Bounding H² instead of H: a compass model in a field on a triangle

Each site has a spin ½ with Pauli matrices X, Y, Z, and a string is a product of these. Enclose the lowest eigenvalue E₀ of
  (a) H = 3Y₁Y₂ + 3X₁X₃ + 3Z₂Z₃ − 2X₁ − 2X₂ − 2X₃
  (b) H = −Z₁Z₂ − Y₁Y₃ − X₂X₃ − Z₁ − Z₂ − Z₃
  (c) H = Z₁Z₂ + X₁X₃ + 2Y₂Y₃ − 2X₁ − X₂ − 2X₃

Bounds are rounded outwards (lower ones down, upper ones up). Percentages come from the rounded numbers as printed.

(a) A sum Σ aP of mutually anticommuting strings squares to Σ a², so it is at least −√(Σ a²). Splitting the terms into such groups,
  3Y₁Y₂ + 3X₁X₃ + 3Z₂Z₃ ≥ −√(9 + 9 + 9) = −3√3
  −2X₁ − 2X₂ − 2X₃ ≥ −6 (term by term)
and E₀ ≥ −6 − 3√3 ≥ −11.1962.

In H², only commuting pairs leave cross terms:
  2(3Y₁Y₂)(−2X₃) = −12Y₁Y₂X₃
  2(3X₁X₃)(−2X₁) = −12X₃
  2(3X₁X₃)(−2X₂) = −12X₁X₂X₃
  2(3X₁X₃)(−2X₃) = −12X₁
  2(3Z₂Z₃)(−2X₁) = −12X₁Z₂Z₃
  2(−2X₁)(−2X₂) = 8X₁X₂
  2(−2X₁)(−2X₃) = 8X₁X₃
  2(−2X₂)(−2X₃) = 8X₂X₃
So H² = 39 − 12Y₁Y₂X₃ − 12X₃ − 12X₁X₂X₃ − 12X₁ − 12X₁Z₂Z₃ + 8X₁X₂ + 8X₁X₃ + 8X₂X₃. Shifting H cancels X₃ and X₁: (H − 3)² = 48 − 12Y₁Y₂X₃ − 18Y₁Y₂ − 12X₁X₂X₃ − 10X₁X₃ − 12X₁Z₂Z₃ − 18Z₂Z₃ + 8X₁X₂ + 8X₂X₃ + 12X₂.

Grouping again,
  12X₂ − 18Y₁Y₂ − 18Z₂Z₃ ≤ √(144 + 324 + 324) = 6√22
  −10X₁X₃ − 12Y₁Y₂X₃ − 12X₁Z₂Z₃ ≤ √(100 + 144 + 144) = 2√97
  8X₁X₂ + 8X₂X₃ − 12X₁X₂X₃ ≤ 28 (term by term)
Thus (H − 3)² ≤ 76 + 6√22 + 2√97 and E₀ ≥ −8.1284.

For an upper bound, take the state (unnormalized, with Z = 1 on ↑):
  2|↑↑↑⟩ − |↑↑↓⟩ + 4|↑↓↑⟩ + |↑↓↓⟩ − |↓↑↑⟩ − 4|↓↑↓⟩ + |↓↓↑⟩ − 2|↓↓↓⟩ on sites 1, 2 and 3, with ⟨X₁⟩ = ⟨X₃⟩ = 2/11, ⟨X₂⟩ = 7/11, ⟨X₁X₃⟩ = −7/11, ⟨Y₁Y₂⟩ = ⟨Z₂Z₃⟩ = −6/11
This gives ⟨H⟩ = 3·(−6/11) + 3·(−7/11) + 3·(−6/11) − 2·(2/11) − 2·(7/11) − 2·(2/11) = −79/11 ≤ −7.1818.

Hence −8.1284 ≤ E₀ ≤ −7.1818, a gap of 13% of the trial energy's depth below the spectrum's mean (at 0). Numerically (uncertified) E₀ ≈ −7.1962, so the lower bound has 98% of the slack.

(b) Grouping the terms,
  −X₂X₃ − Z₃ − Y₁Y₃ ≥ −√(1 + 1 + 1) = −√3
  −Z₁ − Z₂ − Z₁Z₂ ≥ −3 (term by term)
and E₀ ≥ −3 − √3 ≥ −4.7321.

The cross terms are
  2(−Z₁Z₂)(−Z₁) = 2Z₂
  2(−Z₁Z₂)(−Z₂) = 2Z₁
  2(−Z₁Z₂)(−Z₃) = 2Z₁Z₂Z₃
  2(−Y₁Y₃)(−Z₂) = 2Y₁Z₂Y₃
  2(−X₂X₃)(−Z₁) = 2Z₁X₂X₃
  2(−Z₁)(−Z₂) = 2Z₁Z₂
  2(−Z₁)(−Z₃) = 2Z₁Z₃
  2(−Z₂)(−Z₃) = 2Z₂Z₃
So H² = 6 + 2Z₂ + 2Z₁ + 2Z₁Z₂Z₃ + 2Y₁Z₂Y₃ + 2Z₁X₂X₃ + 2Z₁Z₂ + 2Z₁Z₃ + 2Z₂Z₃.

Grouping again,
  2Z₁Z₂ + 2Z₁X₂X₃ + 2Y₁Z₂Y₃ ≤ √(4 + 4 + 4) = 2√3
  2Z₁ + 2Z₂ + 2Z₁Z₃ + 2Z₂Z₃ + 2Z₁Z₂Z₃ ≤ 10 (term by term)
Thus H² ≤ 16 + 2√3 and E₀ ≥ −4.4119.

For an upper bound, take the state:
  6|↑↑↑⟩ + |↑↓↓⟩ − |↓↑↓⟩ on sites 1, 2 and 3, with ⟨Z₁⟩ = ⟨Z₂⟩ = 18/19, ⟨Z₃⟩ = ⟨Z₁Z₂⟩ = 17/19, ⟨Y₁Y₃⟩ = ⟨X₂X₃⟩ = 6/19
This gives ⟨H⟩ = −17/19 − 6/19 − 6/19 − 18/19 − 18/19 − 17/19 = −82/19 ≤ −4.3157.

Hence −4.4119 ≤ E₀ ≤ −4.3157, a gap of 2.2% of the trial energy's depth below the spectrum's mean (at 0). Numerically E₀ ≈ −4.3166, so the lower bound has over 99% of the slack.

(c) Grouping the terms,
  −2X₁ + Z₁Z₂ ≥ −√(4 + 1) = −√5
  −2X₃ + 2Y₂Y₃ ≥ −√(4 + 4) = −2√2
  −X₂ + X₁X₃ ≥ −2 (term by term)
and E₀ ≥ −2 − 2√2 − √5 ≥ −7.0645.

The cross terms are
  2(Z₁Z₂)(−2X₃) = −4Z₁Z₂X₃
  2(X₁X₃)(−2X₁) = −4X₃
  2(X₁X₃)(−X₂) = −2X₁X₂X₃
  2(X₁X₃)(−2X₃) = −4X₁
  2(2Y₂Y₃)(−2X₁) = −8X₁Y₂Y₃
  2(−2X₁)(−X₂) = 4X₁X₂
  2(−2X₁)(−2X₃) = 8X₁X₃
  2(−X₂)(−2X₃) = 4X₂X₃
So H² = 15 − 4Z₁Z₂X₃ − 4X₃ − 2X₁X₂X₃ − 4X₁ − 8X₁Y₂Y₃ + 4X₁X₂ + 8X₁X₃ + 4X₂X₃. Shifting H cancels X₁X₃: (H − 4)² = 31 − 4Z₁Z₂X₃ − 8Z₁Z₂ + 12X₃ − 2X₁X₂X₃ + 12X₁ − 8X₁Y₂Y₃ − 16Y₂Y₃ + 4X₁X₂ + 4X₂X₃ + 8X₂.

Grouping again,
  12X₁ − 8Z₁Z₂ ≤ √(144 + 64) = 4√13
  8X₂ − 4Z₁Z₂X₃ − 8X₁Y₂Y₃ ≤ √(64 + 16 + 64) = 12
  12X₃ − 16Y₂Y₃ ≤ √(144 + 256) = 20
  4X₁X₂ + 4X₂X₃ − 2X₁X₂X₃ ≤ 10 (term by term)
Thus (H − 4)² ≤ 73 + 4√13 and E₀ ≥ −5.35.

For an upper bound, take the state:
  3|↑↑↑⟩ + |↑↑↓⟩ + 2|↑↓↑⟩ + 4|↑↓↓⟩ + 4|↓↑↑⟩ + 2|↓↑↓⟩ + |↓↓↑⟩ + 3|↓↓↓⟩ on sites 1, 2 and 3, with ⟨X₁⟩ = 14/15, ⟨X₂⟩ = ⟨X₁X₃⟩ = 2/3, ⟨X₃⟩ = 11/15, ⟨Z₁Z₂⟩ = −1/3, ⟨Y₂Y₃⟩ = −2/3
This gives ⟨H⟩ = −1/3 + 2/3 + 2·(−2/3) − 2·(14/15) − 2/3 − 2·(11/15) = −5.

Hence −5.35 ≤ E₀ ≤ −5, a gap of 7.0% of the trial energy's depth below the spectrum's mean (at 0). Numerically E₀ ≈ −5.0000, so the lower bound has all of the slack.